A screened interlayer exciton in a magnetic field

For layers 0.5 apart with screening length r₀ = 1, the attraction is modelled as v = ∫₀^∞ e^(−t) dt/√(r² + 0.25 + t²). In excitonic units the relative motion in the continuum plane has H = −½∇² + V, with V = −v + 0.00125r² for equal masses and zero pseudomomentum in a field B = 0.1. Enclose E, the third level with angular momentum m = 1.

Bounds are rounded outwards (lower ones down, upper ones up), and coefficients so as to lower each tangent and raise the parabola. Gaps and percentages come from the printed numbers.

On radial functions, with measure r dr, H = −½(d²/dr² + (1/r)d/dr) + 0.5/r² + V. Near 0, v ≈ 1.184, and far out v ≈ 1/r − 1.125/r³. Since V ≥ −1/r, the Coulomb level with two nodes, n = 7/2, gives E ≥ −1²/(2·3.5²) = −2/49. V is convex in 1/r, so it lies above its tangent at r = 7, 0.1785 − 1.802/r. Hence E ≥ 0.1785 − 1.802²/(2·3.5²) ≥ 0.0459. V is concave in r², so it lies below the parabola −0.1474 + 0.001735r² that touches at r = 10. Its frequency is ω = √0.00347, so E ≤ −0.1474 + 6ω ≤ 0.2061.

Some values, each from the unrounded v:
r | r·v | V | tangent | parabola
0.3 | 0.324 | −1.08 | −5.83 | −0.147
0.9 | 0.665 | −0.738 | −1.82 | −0.146
2 | 0.859 | −0.425 | −0.723 | −0.140
4 | 0.948 | −0.217 | −0.272 | −0.120
7 | 0.980 | −0.0787 | −0.0789 | −0.0624
9 | 0.987 | −0.00844 | −0.0217 | −0.00687
10 | 0.990 | 0.0260 | −0.00170 | 0.0261
20 | 0.997 | 0.450 | 0.0884 | 0.547
40 | 0.999 | 1.98 | 0.133 | 2.63

Temple's E ≥ ⟨H⟩ − variance/(ρ − ⟨H⟩) needs a floor ρ under all but three levels of m = 1. The tangent at r = 8.2, with n = 9/2, gives 0.2487 − 2.336²/(2·4.5²) ≥ 0.1139, which is below E. Counting nodes in a staircase below V gives ρ = 0.256.

Lehmann's and Ritz's bounds from r (1 + αr)exp(−αr), with a geometric sequence of α chosen afresh in each row. The moments (uncertified) are Ritz's, and the variance is that of the mixture with the highest Temple bound. Gaps are relative to the last ⟨v⟩.
functions | first α | ratio | ⟨r⟩ | ⟨v⟩ | variance | lower | upper | gap/⟨v⟩ | seconds, given the α
3 | 0.46 | 1.2 | 10.6 | 0.148 | 0.0069 | 0.089 | 0.176 | 0.55 | 0.02
4 | 0.5 | 1.3 | 9.30 | 0.163 | 0.0038 | 0.120 | 0.159 | 0.25 | 0.02
5 | 0.6 | 1.2 | 9.23 | 0.158 | 0.0013 | 0.139 | 0.152 | 0.082 | 0.03
7 | 0.5 | 1.2 | 8.95 | 0.159 | 3.0e-4 | 0.1456 | 0.1480 | 0.015 | 0.04
10 | 0.4 | 1.2 | 8.97 | 0.158 | 1.4e-4 | 0.14709 | 0.14760 | 0.0032 | 0.05
14 | 0.3 | 1.2 | 8.95 | 0.158 | 9.0e-6 | 0.147410 | 0.147466 | 3.5e-4 | 0.06
19 | 0.2 | 1.2 | 8.95 | 0.158 | 1.4e-6 | 0.1474527 | 0.1474613 | 5.4e-5 | 0.05

So 0.1474527 ≤ E ≤ 0.1474613. Half of the variance comes from r < 15 with three functions, and from r < 16 with 19. Relative to ⟨v⟩, the earlier lower bounds fall short of the best upper one by 119% (Coulomb) and 64% (tangent).

Varying r₀:
r₀ | tangent | parabola | lower | upper
0.35 | 0.0436 | 0.2054 | 0.13717 | 0.13721
0.7 | 0.0447 | 0.2057 | 0.14277 | 0.14282
1 | 0.0459 | 0.2061 | 0.14745 | 0.14747
1.4 | 0.0481 | 0.2069 | 0.15306 | 0.15314
2.8 | 0.0558 | 0.2103 | 0.16878 | 0.16894